A lower bound worked in full for ClPN, (3e, 3o)

The model geometry is Cs, with these bond lengths in Å: P–N 1.56; P–Cl 2.08. Angle: Cl–P–N 107°. H is the Coulomb Hamiltonian of 3 electrons in the 3 natural orbitals of a ²A′ CASSCF/def2-TZVP solution, with 18 inner orbitals (15 a′, 3 a″) kept full.

Orbitals (Cs labels; main atomic weights):
1 (a″): π(P–N); N 2p 57%, P 3p 40%
2 (a′): N 2p
3 (a″): π*(P–N); P 3p 54%, N 2p 43%

With E_pq = Σ_σ a†_pσ a_qσ, and leaving out the constant energy of the nuclei and inner orbitals, H = Σ h_pq E_pq + ½ Σ (pq|rs)(E_pq E_rs − δ_qr E_ps). The integrals below, rounded to whole millihartrees (mEh), define this finite model, whose lower bounds say nothing about the continuum. Those not related to them by permutation symmetry are zero.
h₁₁ = −1368, h₂₂ = −1434, h₃₃ = −1073, h₁₃ = −239
(11|11) = 461, (22|22) = 614, (33|33) = 453, (11|22) = 464, (11|33) = 444, (22|33) = 448
(12|12) = 20, (13|13) = 142, (23|23) = 16
(11|13) = 88, (12|23) = 15, (13|22) = 154, (13|33) = 75

Enclose its lowest doublet energy E by a trial state and a certificate short enough to check.

Energy bounds are rounded outwards (lower ones down, upper ones up), and floors on eigenvalues and the certificate's constant are rounded down. Gaps come from the printed energies.

The determinant Φ with occupations |210⟩ has E₀ = 2h₁₁ + h₂₂ + (11|11) + 2(11|22) − (12|12) = −2801. These orthogonal functions have its spin:
E₃₁²Φ/2, with coupling to Φ (13|13) = 142, lies −2h₁₁ + 2h₃₃ − (11|11) + (33|33) − 2(11|22) + 2(22|33) + (12|12) − (23|23) = 554 above it
E₂₁E₃₂Φ, with squared norm 2 and coupling to Φ −h₁₃ − (11|13) + 2(12|23) − (13|22) = 27
On Φ and these, H − E₀ has the lower triangle [0; 142, 554; 27, −5, 446]. The coefficients 1, −0.24, −0.05 give E ≤ −2801 − 37.9546/1.0626 ≤ −2836.71. Full CI, which is numerically exact, gives E ≤ −2837.803, so the correlation energy E₀ − E is 36.803 mEh.

On 3 electrons, H is a sum over pairs of K = (h + h′)/2 + v, where h and h′ act on the pair's two electrons and v is their repulsion. A doublet has on average 1.5 singlet and 1.5 triplet pairs. Each costs at least K's lowest eigenvalue for its spin (the D condition). The normalized pair 11 has 2×(−1368)/2 + 461 = −907.0, and 12 has (−1368 − 1434)/2 + 464 ± 20. Here are K's blocks, as rounded lower triangles, each with a floor on its eigenvalues that was proved by exact elimination.
Singlet 11, 13, 22, 33: [−907.0; −44.5, −634.5; 20.0, 21.2, −820.0; 142.0, −62.9, 16.0, −620.0] ≥ −967.7
Singlet 12, 23: [−917.0; 49.5, −789.5] ≥ −934.0
Triplet 12, 23: [−957.0; −19.5, −821.5] ≥ −959.8
Triplet 13: −918.5
So E ≥ −1.5×967.7 − 1.5×959.8 ≥ −2891.3, a gap of 145% of the correlation energy.

Holes give the Q condition. The full shell has the Fock elements F₁₁ = −1368 + 461 + 2×464 − 20 + 2×444 − 142 = 747, F₂₂ = −1434 + 614 + 2×464 − 20 + 2×448 − 16 = 968, F₃₃ = −1073 + 453 + 2×444 − 142 + 2×448 − 16 = 1006 and F₁₃ = 217, and the energy tr(h + F) = −1154. Its 3 holes have −F for h and the same repulsion, and form 1.5 singlet and 1.5 triplet pairs.
Singlet 11, 13, 22, 33: [−286.0; −29.0, −290.5; 20.0, 21.2, −354.0; 142.0, −47.4, 16.0, −553.0] ≥ −617.9
Singlet 12, 23: [−373.5; 60.5, −523.0] ≥ −544.5
Triplet 12, 23: [−413.5; −30.5, −555.0] ≥ −561.3
Triplet 13: −574.5
So E ≥ −1154 − 1.5×617.9 − 1.5×574.5 = −2942.6, a gap of 285%.

Subtracting squares first does better. Let γ_pq = ⟨E_pq⟩ and Γ_pq,rs = Σ_στ ⟨a†_pσ a†_qτ a_sτ a_rσ⟩ = Γ_qp,sr = Γ_rs,pq in a real state, so that ⟨H⟩ = Σ h_pq γ_pq + ½ Σ (pr|qs) Γ_pq,rs. ‖B‖² is ⟨B†B⟩ summed over any spin components, P†_pq = a†_p↑a†_q↓ + a†_q↑a†_p↓ (one term if p = q), and σ_pq = a†_p σ a_q with Pauli's matrices.
s₁ = ‖σ₁₃ − 0.24σ₃₁ + 0.23σ₁₁ − 0.12σ₂₂‖² = 0.3315γ₁₁ + 0.0432γ₂₂ + 3γ₃₃ + 1.38γ₁₃ − 0.1587Γ₁₁,₁₁ + 0.0552Γ₁₂,₁₂ + 0.1104Γ₁₂,₂₁ − 2.1152Γ₁₃,₁₃ − 1.0576Γ₁₃,₃₁ − 0.0432Γ₂₂,₂₂ − 1.0488Γ₁₁,₁₃ + 1.44Γ₁₁,₃₃ + 0.3648Γ₁₂,₂₃ + 0.1824Γ₁₂,₃₂
s₂ = ‖P†₁₁ + 0.3P†₂₂ + 0.25P†₃₃‖² = 1.1525 − γ₁₁ − 0.09γ₂₂ − 0.0625γ₃₃ + 0.5Γ₁₁,₁₁ + 0.045Γ₂₂,₂₂ + 0.03125Γ₃₃,₃₃ + 0.3Γ₁₁,₂₂ + 0.25Γ₁₁,₃₃ + 0.075Γ₂₂,₃₃

In ⟨H⟩ − 77.2s₁ − 59.1s₂, these coefficients change:
constant: −1.1525×59.1 ≥ −68.12
γ₁₁: −1368 − 0.3315×77.2 + 59.1 ≈ −1334.49
γ₂₂: −1434 − 0.0432×77.2 + 0.09×59.1 ≈ −1432.02
γ₃₃: −1073 − 3×77.2 + 0.0625×59.1 ≈ −1300.91
γ₁₃: −478 − 1.38×77.2 ≈ −584.54
Γ₁₁,₁₁: 230.5 + 0.1587×77.2 − 0.5×59.1 ≈ 213.2
Γ₁₂,₁₂: 464 − 0.0552×77.2 ≈ 459.74
Γ₁₂,₂₁: 20 − 0.1104×77.2 ≈ 11.48
Γ₁₃,₁₃: 444 + 2.1152×77.2 ≈ 607.29
Γ₁₃,₃₁: 142 + 1.0576×77.2 ≈ 223.65
Γ₂₂,₂₂: 307 + 0.0432×77.2 − 0.045×59.1 ≈ 307.68
Γ₃₃,₃₃: 226.5 − 0.03125×59.1 ≈ 224.65
Γ₁₁,₁₃: 176 + 1.0488×77.2 ≈ 256.97
Γ₁₁,₂₂: 20 − 0.3×59.1 = 2.27
Γ₁₁,₃₃: 142 − 1.44×77.2 − 0.25×59.1 ≈ 16.06
Γ₁₂,₂₃: 30 − 0.3648×77.2 ≈ 1.84
Γ₁₂,₃₂: 308 − 0.1824×77.2 ≈ 293.92
Γ₂₂,₃₃: 16 − 0.075×59.1 ≈ 11.57
Sharing each, unrounded, among its equal moments gives new integrals, and a new K.
Singlet 11, 13, 22, 33: [−908.09; −24.96, −486.76; 2.27, 21.21, −816.66; 16.06, −100.60, 11.57, −851.60] ≥ −912.36
Singlet 12, 23: [−912.04; 1.74, −902.46] ≥ −912.35
Triplet 12, 23: [−934.99; 0.09, −934.46] ≥ −935.01
Triplet 13: at least −934.06
So E ≥ −68.12 − 1.5×912.36 − 1.5×935.01 ≥ −2839.18, a gap of 3.7%, and with the short trial state −2839.18 ≤ E ≤ −2836.71.

What each square buys, with the weights optimized afresh each time:
square | E ≥ with those up to it | E ≥ with all but it
s₁ | −2855.0 | −2891.1
s₂ | −2839.2 | −2855.0

A semidefinite program over all squares of aa, a†a† and a†a (DQG) certifies −2838.558 (a gap of 2.1%, in 0.01 s). Adding T1 and T2′, the sums of two squares of cubic operators whose three-electron terms cancel, gives −2837.804 (exact but for rounding).